Frustrating spins 2 on a centred tetrahedron

All 5 sites have spin s = 2. H = Σ J Sᵢ·Sⱼ over 10 bonds:
J = 3 on 1–5, 2–5
J = 2 on 1–3, 1–4, 2–3, 2–4
J = x on 1–2, 3–4, 3–5, 4–5
As x rises from 0, bound the first point x* at which the ground state's total spin changes.

Bounds are rounded outwards (lower ones down, upper ones up), and the intercepts and slopes of the states' lines are rounded up. Percentages come from the printed bounds.

Write H = A + xB. For x ≤ 0, Lieb–Mattis applies to the sublattices {1,2} and {3,4,5}, of spins 2×2 = 4 and 3×2 = 6, so S = 2. Let E be the lowest energy with S = 2, and F that of the other 10 sectors. Certified diagonalization (<0.1 s) gives, at x = 0:
S | multiplets | energy ≥ | slope ⟨B⟩ ≤
0 | 16 | −50.001 | 5.001
1 | 45 | −57.691 | 9.965
2 | 65 | −65.470 | 15.947
3 | 70 | −58.660 | 15.871
4 | 64 | −49.550 | 15.778
5 | 51 | −38.110 | 15.679
The 5 sectors left out have energy ≥ −24.299.

Split B into solvable pieces, with S(…) summing spins:
  0.5 S(3,4,5)² ≥ 0
  S₁·S₂ ≥ −2×(2 + 1) = −6
Subtract the squares' s(s+1) terms, 1.5×6 = 9. So B ≥ −6 − 9 = −15. By Weyl, F ≥ −58.66 − 15x while E's state at x = 0 gives E ≤ −65.469 + 15.947x, so x* ≥ 6.809/30.947 ≥ 0.220.

E and F are concave, so they lie above their chords and below their states' lines ⟨A⟩ + x⟨B⟩. The spin holds while one of E's lines is under F's chords, and has changed once one of F's lines is under E's chords. A coarse scan first finds the spin changed at x = 2, so start there.
x = 2: E ≥ −34.001 with line −29.999 − 1.999x, and F ≥ −40.001 (S = 0) with line −49.999 + 5.001x.
  −65.469 + 15.947x minus F's chord is −6.809 at 0 and 6.426 at 2, so x* ≥ 2×6.809/13.235 ≥ 1.02.
  −49.999 + 5.001x minus E's chord is 15.471 at 0 and −5.996 at 2, so x* ≤ 2×15.471/21.467 ≤ 1.45.
x = 1.2: E ≥ −46.393 with line −65.358 + 15.805x, and F ≥ −45.77 (S = 1) with line −57.622 + 9.878x.
  [0, 1.2] is safe: at worst, at 1.2, −46.392 < −45.770.
  −65.358 + 15.805x minus F's chord is −0.622 at 1.2 and 6.253 at 2, so x* ≥ 1.2 + 0.8×0.622/6.875 ≥ 1.272.
  −57.622 + 9.878x minus E's chord is 0.6246 at 1.2 and −3.865 at 2, so x* ≤ 1.2 + 0.8×0.6246/4.4896 ≤ 1.312.
x = 1.33: E ≥ −44.341 with line −65.3 + 15.76x, and F ≥ −44.488 (S = 1) with line −57.588 + 9.851x.
  −65.3 + 15.76x minus F's chord is −0.618 at 1.2 and 0.1488 at 1.33, so x* ≥ 1.2 + 0.13×0.618/0.7668 ≥ 1.3047.
  −57.588 + 9.851x minus E's chord is 0.6262 at 1.2 and −0.14517 at 1.33, so x* ≤ 1.2 + 0.13×0.6262/0.77137 ≤ 1.3056.

So 1.3047 ≤ x* ≤ 1.3056. The width is 0.069% of the lower end, and Weyl's bound reached 17% of that end. To first order in x, S = 1 would cross at (−57.691 + 65.47)/(15.947 − 9.965) ≈ 1.30. Classical spins start to cant near 1.33. Further diagonalization finds a ground state with S = 1 at x = 1.31; S = 0 at x = 2, 3, 4, 6, 10 and 20.